Order of two Bloch levels at k = (0, 0, 1) in a body-centred tetragonal lattice with space group I4₁22

A particle in the infinite continuum has H = −∇² + V, with

V = −0.1 C₁ + 0.2 C₂
C₁ = cos x cos z + cos x sin z + cos y cos z − cos y sin z
C₂ = sin x sin y

The coordinates are the phases bᵢ·r of the conventional cell's reciprocal basis, so ∇² = ∂x² + ∂y² + 0.75∂z², with energies in units of ħ²b₁²/2m. Reciprocal vectors G = (h, j, l) have integer entries with h + j + l even, and |G|² = h² + j² + 0.75l².

At Bloch vector k = (0, 0, 1), sector A is odd under (x, y, z) → (−y, x + π, z + π/2) and (−x, y + π, −z + π/2). Sector B is even under (−y, −x, −z), and odd under (−x, y + π, −z + π/2). Bound their lowest levels, E_A and E_B, and Δ = E_B − E_A.

Bounds and percentage ranges are rounded outwards (lower limits down, upper ones up). Percentages, and bounds on Δ for this V, come from the printed numbers.

Term by term V ≥ −(0.1×4 + 0.2×1) = −0.6, and subdividing the cell proves V ≥ v = −0.251.

Sector A has symmetrized waves of kinetic energy 1, 2.75, 4, …, of which eight are needed.

function | kinetic energy t | mean square
f₁ = sin x + sin y | 1 | 1
f₂ = sin(x + y) cos z − sin(x − y) sin z | 2.75 | 1/2
f₃ = sin x sin 2z − sin y sin 2z | 4 | 1/2
f₄ = sin 2x cos z + sin 2x sin z + sin 2y cos z − sin 2y sin z | 4.75 | 1
f₅ = cos 2x sin y + sin x cos 2y | 5 | 1/2
f₆ = cos 2x sin y sin 2z − sin x cos 2y sin 2z | 8 | 1/4
f₇ = sin 2x cos y cos 2z + cos x sin 2y cos 2z | 8 | 1/4
f₈ = sin(2x + 2y) cos z + sin(2x − 2y) sin z | 8.75 | 1/2

C₁f₁ = f₂ + (1/2) f₄
C₂f₁ = (1/2) f₁ − (1/2) f₅
Vf₁ = 0.1 f₁ − 0.1 f₂ − 0.05 f₄ − 0.1 f₅
C₁f₂ = (1/2) f₁ − (1/2) f₃ + (1/2) f₅ + (1/2) f₆ + (1/2) f₇
C₂f₂ = (1/4) f₄ − (1/4) f₈
Vf₂ = −0.05 f₁ + 0.05 f₃ + 0.05 f₄ − 0.05 f₅ − 0.05 f₆ − 0.05 f₇ − 0.05 f₈

So f₁ has energy θ = 1 + 0.1 = 1.1, and squared couplings (after normalization) w₂ = 0.1²/2 = 0.005, w₄ = 0.05² = 0.0025 and w₅ = 0.1²/2 = 0.005. Orthogonal to f₁ and f₂, H ≥ t + v ≥ 4 − 0.251 = 3.749. So E = 1.0948 is a lower bound if the Schur complement of H − E on f₁ and f₂ is nonnegative. Each other function lowers that by at most the product of its couplings over t + v − E, which leaves [[a, b], [b, c]], with
a = 0.0052 − 0.0025/3.4042 − 0.005/3.6542 ≥ 0.00309
c = 0.8276 − 0.00125/2.6542 − 0.0025/3.4042 − 0.00125/3.6542 − 0.00125/6.6542 − 0.00125/7.4042 ≥ 0.82569
|b| = |−0.05 + 0.0025/3.4042 − 0.0025/3.6542| ≤ 0.04995
As a > 0 and ac ≥ b², E_A ≥ 1.0948. From above, f₁ + u f₂ has energy (1.1 − 0.1 u + 1.375 u²)/(1 + 0.5 u²), and u = 0.06 gives E_A ≤ 1.0970.

Sector B starts at t = 1, 2.75, 4, …, of which eight are needed.

function | t | mean square
g₁ = sin x − sin y | 1 | 1
g₂ = sin(x + y) sin z − sin(x − y) cos z | 2.75 | 1/2
g₃ = sin x sin 2z + sin y sin 2z | 4 | 1/2
g₄ = sin 2x cos z + sin 2x sin z − sin 2y cos z + sin 2y sin z | 4.75 | 1
g₅ = cos 2x sin y − sin x cos 2y | 5 | 1/2
g₆ = cos 2x sin y sin 2z + sin x cos 2y sin 2z | 8 | 1/4
g₇ = sin 2x cos y cos 2z − cos x sin 2y cos 2z | 8 | 1/4
g₈ = sin(2x + 2y) sin z + sin(2x − 2y) cos z | 8.75 | 1/2

C₁g₁ = −g₂ + (1/2) g₄
C₂g₁ = −(1/2) g₁ − (1/2) g₅
Vg₁ = −0.1 g₁ + 0.1 g₂ − 0.05 g₄ − 0.1 g₅
C₁g₂ = −(1/2) g₁ + (1/2) g₃ + (1/2) g₅ + (1/2) g₆ − (1/2) g₇
C₂g₂ = (1/4) g₄ − (1/4) g₈
Vg₂ = 0.05 g₁ − 0.05 g₃ + 0.05 g₄ − 0.05 g₅ − 0.05 g₆ + 0.05 g₇ − 0.05 g₈

Here θ = 1 − 0.1 = 0.9, and w₂ = 0.1²/2 = 0.005, w₄ = 0.05² = 0.0025 and w₅ = 0.1²/2 = 0.005. Keeping g₁ and g₂, with E = 0.8952 below 4 − 0.251:
a = 0.0048 − 0.0025/3.6038 − 0.005/3.8538 ≥ 0.0028
c = 0.9274 − 0.00125/2.8538 − 0.0025/3.6038 − 0.00125/3.8538 − 0.00125/6.8538 − 0.00125/7.6038 ≥ 0.92559
|b| = |0.05 + 0.0025/3.6038 − 0.0025/3.8538| ≤ 0.05005
As a > 0 and ac ≥ b², E_B ≥ 0.8952. From above, g₁ + u g₂ has energy (0.9 + 0.1 u + 1.375 u²)/(1 + 0.5 u²), and u = −0.054 gives E_B ≤ 0.8974.

So far −0.2018 ≤ Δ ≤ −0.1974, which already puts B lower. Now let P project on a sector's n functions of least kinetic energy, listed above or not. Ritz's upper bound ignores the rest. Schur's lower bound keeps the couplings to them, but lowers V to −0.251 among them. Aronszajn's lowers W = V + 0.251 ≥ 0 to WP(PWP)⁻¹PW, and also bounds the second level, which Temple's inequality needs.

sector | n | Ritz (upper) | Schur | Aronszajn | Temple | (upper − best lower)/splitting | time
A | 1 | 1.1000 | 1.0943 | 1.0944 | 1.0911 | 2.8% | 5 ms
A | 3 | 1.0970 | 1.0948 | 1.0948 | 1.0924 | 1.1% | 4 ms
A | 7 | 1.0950312 | 1.0950294 | 1.0950294 | 1.0950225 | 0.00090% | 5 ms
B | 1 | 0.9000 | 0.8948 | 0.8950 | 0.8923 | 2.5% | 5 ms
B | 3 | 0.8974 | 0.8953 | 0.8953 | 0.8932 | 1.1% | 4 ms
B | 7 | 0.8954146 | 0.8954130 | 0.8954130 | 0.8954079 | 0.00080% | 4 ms

Hence −0.1996182 ≤ Δ ≤ −0.1996148, and B is lower. Among all the levels at this k (uncertified), E_A is band 6 and E_B is band 3.

First-order perturbation theory gives Δ = −0.2. Second order gives 1.1 − 0.005/1.75 − 0.0025/3.75 − 0.005/4 ≈ 1.0952262 for A, which is provably too high, by 0.097% to 0.099% of |Δ|. For B it gives 0.9 − 0.005/1.75 − 0.0025/3.75 − 0.005/4 ≈ 0.8952262, which is provably too low, by about 0.094% of |Δ|.

With λV in place of V, second order predicts Δ ≈ −0.2 λ.

λ | predicted | certified Δ
−1 | 0.200 | [0.199, 0.200]
0.25 | −0.0500 | [−0.0500, −0.0499]
0.5 | −0.100 | [−0.1000, −0.0999]
1 | −0.200 | [−0.200, −0.199]
2 | −0.400 | [−0.397, −0.396]
4 | −0.800 | [−0.776, −0.775]